Pairing the squares of a quadratic Hamiltonian

A particle in the plane has coordinates x, y and momenta p, q, with [x, p] = [y, q] = i. Find the lowest energy E₀ of H = (−6y + p + q)² + q² + (x + y)² + (3x + 2y)².

E₀ is rounded down, and the product state's energy is rounded up. Percentages come from the rounded numbers as printed.

Number the squared operators in order, with [Lⱼ, Lₖ] = icⱼₖ. Then Lⱼ² + Lₖ² ≥ |cⱼₖ|, the difference being (Lⱼ ± iLₖ)†(Lⱼ ± iLₖ). The pairings give
  c₁₂ = −6 and c₃₄ = 0: H ≥ 6
  c₁₃ = −1 − 1 = −2 and c₄₂ = 2: H ≥ 4
  c₁₄ = −3 − 2 = −5 and c₂₃ = −1: H ≥ 6

Rotating L₂, L₃ and L₄ keeps H, and turns the first pairing's bound into n·(e ± b) for any unit vector n, where e and b are the two columns above. A rotation of all four makes two pairs that commute with each other, so the best n is sharp. Here e + b = (−6, 0, −6) and e − b = (−6, −4, −4), with squared lengths 72 and 68. So E₀ = 6√2 > 8.485.

With symmetrized products, H = 10x² + 14xy + 41y² − 12yp − 12yq + p² + 2pq + 2q². The best centred product state has √(10·1) + √(41·2 − 6²) = √10 + √46 < 9.945, which is 17% too high, while the best plain pairing, 6, is 29% too low.